Band minimum with Raman-type spin–orbit coupling, in a centred rectangular lattice with plane group c2mm

A spin-½ particle in the infinite plane has H = p² + 1.5 p₁σy + 0.8 σz + V, where p₁ and p₂ are the components of −i∇ along ∇x and across it (on the side of ∇y), and

V = −3 C₁ + 2.5 C₂
C₁ = cos 2x
C₂ = cos 3x cos y

The coordinates are the phases bᵢ·r of the conventional cell's reciprocal basis, so ∇² = ∂x² + 2∂y², with energies in units of ħ²b₁²/2m. Reciprocal vectors G = (h, j) have integer entries with h + j even, and |G|² = h² + 2j². Bound its least energy E₁ over all Bloch vectors.

Bounds are rounded outwards (lower ones down, upper ones up), and squared distances are rounded up. Percentages come from the printed numbers.

Term by term, V ≥ v = −(3×1 + 2.5×1) = −5.5. First bound E₀, the least energy of p² + V, whose eigenfunction is positive and so fully symmetric.

function | t = p² | mean square
f₁ = 1 | 0 | 1
f₂ = cos x cos y | 3 | 1/4
f₃ = cos 2x | 4 | 1/2
f₄ = cos 3x cos y | 11 | 1/4
f₅ = cos 4x | 16 | 1/2
f₆ = cos 5x cos y | 27 | 1/4

C₁f₁ = f₃
C₂f₁ = f₄
Vf₁ = −3 f₃ + 2.5 f₄
C₁f₃ = (1/2) f₁ + (1/2) f₅
C₂f₃ = (1/2) f₂ + (1/2) f₆
Vf₃ = −1.5 f₁ + 1.25 f₂ − 1.5 f₅ + 1.25 f₆

Orthogonal to f₁ and f₃, p² + V ≥ t + v ≥ 3 − 5.5 = −2.5. So E = −2.669 is a lower bound if the Schur complement of p² + V − E on f₁ and f₃ is nonnegative. Each other function lowers that by at most the product of its couplings over t + v − E, which leaves [[a, b], [b, c]], with
a = 2.669 − 1.5625/8.169 ≥ 2.4777
c = 3.3345 − 0.390625/0.169 − 1.125/13.169 − 0.390625/24.169 ≥ 0.9215
b = −1.5
As a > 0 and ac ≥ b², E₀ ≥ −2.669. From above, f₁ + u f₃ has energy (−3 u + 2 u²)/(1 + 0.5 u²), and u = 0.61 gives E₀ ≤ −0.915. More functions give −1.179 ≤ E₀ ≤ −1.178.

Without V the least energy is min [p² − √(2.25 p² + 0.64)] = −3049/3600, so E₁ ≥ −6.35. Multiplying the minimizing spinor plane wave by that eigenfunction gives E₁ ≤ E₀ − 3049/3600 ≤ −2.02. Completing squares, H = (p₁ + 0.75σy)² + p₂² − 0.5625 + 0.8σz + V. A gauge field, even a matrix one, can't bring the kinetic energy below that of the spinor's modulus, so this diamagnetic inequality gives E₁ ≥ E₀ − 0.5625 − 0.8 ≥ −2.55. Or give a share s of p² to the spin terms and the rest to V, and add the two parts' least energies. These rows include the best of s = 0.1, 0.2, …, 0.9:

s | spin part ≥ | lattice part ≥ | E₁ ≥
0.3 | −1.97 | −1.60 | −3.57
0.5 | −1.27 | −2.04 | −3.31
0.7 | −1.01 | −2.70 | −3.71

V's symmetries, with the spin turned to match and time reversed for each reflection, leave 1/4 of the zone, a quadrilateral with corners Γ = (0, 0), (1, 0), (1, 1/4) and (0, 3/4). Keep 134 spinor waves, and use H ≥ p² − 1.5 |p| − 6.3 on the rest, with |p| ≥ |G| − max |k|, in a Schur complement at energy 1.2, to get a lower matrix. Cut the domain into cells, and let μ be the lower matrix's least eigenvalue at k, which is at most the lowest band there. For any point c, μ − |k − c|² is concave in k, so its least value at the corners bounds the whole cell. With rounded entries, eight triangles give E₁ ≥ −2.42:

corners | μ there | c | squared distance to c | least difference
Γ, (1/2, 0), (1/2, 1/8) | −2.31, −2.33, −2.31 | (0.27, 0.02) | 0.08, 0.06, 0.08 | −2.39
Γ, (1/2, 1/8), (1/4, 1/4) | −2.31, −2.31, −2.23 | (0.25, 0.06) | 0.07, 0.08, 0.08 | −2.39
Γ, (1/2, 1/2), (0, 3/8) | −2.31, −2.13, −2.16 | (0.19, 0.19) | 0.11, 0.29, 0.11 | −2.42
(0, 3/8), (1/2, 1/2), (0, 3/4) | −2.16, −2.13, −2.26 | (0.12, 0.63) | 0.15, 0.18, 0.05 | −2.31
(1/4, 1/4), (1/2, 1/8), (1/2, 1/2) | −2.23, −2.31, −2.13 | (0.5, 0.19) | 0.07, 0.01, 0.20 | −2.33
(1/2, 0), (1, 0), (1/2, 1/8) | −2.33, −2.34, −2.31 | (0.76, 0.02) | 0.07, 0.06, 0.09 | −2.40
(1/2, 1/8), (1, 0), (1, 1/4) | −2.31, −2.34, −2.26 | (0.78, 0.06) | 0.09, 0.06, 0.13 | −2.40
(1/2, 1/8), (1, 1/4), (1/2, 1/2) | −2.31, −2.26, −2.13 | (0.7, 0.19) | 0.05, 0.10, 0.24 | −2.37

Ritz's value at (1, 0) gives E₁ ≤ −2.33867. The slack is the distance to the best upper bound, as a share of E₀ − E₁ ≈ 1.16. Now bisect the worst cell repeatedly, each half keeping its parent's bound if that is better. Here the corner values and distances aren't rounded.

method | E₁ ≥ | slack | time
diamagnetic | −2.55 | 18% | –
sharing, s = 0.5 | −3.31 | 84% | –
two triangles | −2.69 | 30% | 36 ms
eight triangles | −2.412 | 6.3% | 0.2 s
30 triangles | −2.3422 | 0.30% | 0.8 s
120 triangles | −2.33893 | 0.022% | 3.3 s

So −2.33893 ≤ E₁ ≤ −2.33867. At Γ the band is at least −2.303, so the minimum isn't there. The spin terms gain between 1.36 and 1.38 times what they do without V. At other couplings:

spin–orbit terms times | E₀ − E₁ | without V | a near-best k
0.5 | [0.87, 0.88] | 0.80 | (0, 0)
1 | [1.15, 1.17] | 0.85 | (1.00, 0)
1.5 | [1.75, 1.76] | 1.39 | (1.00, 0)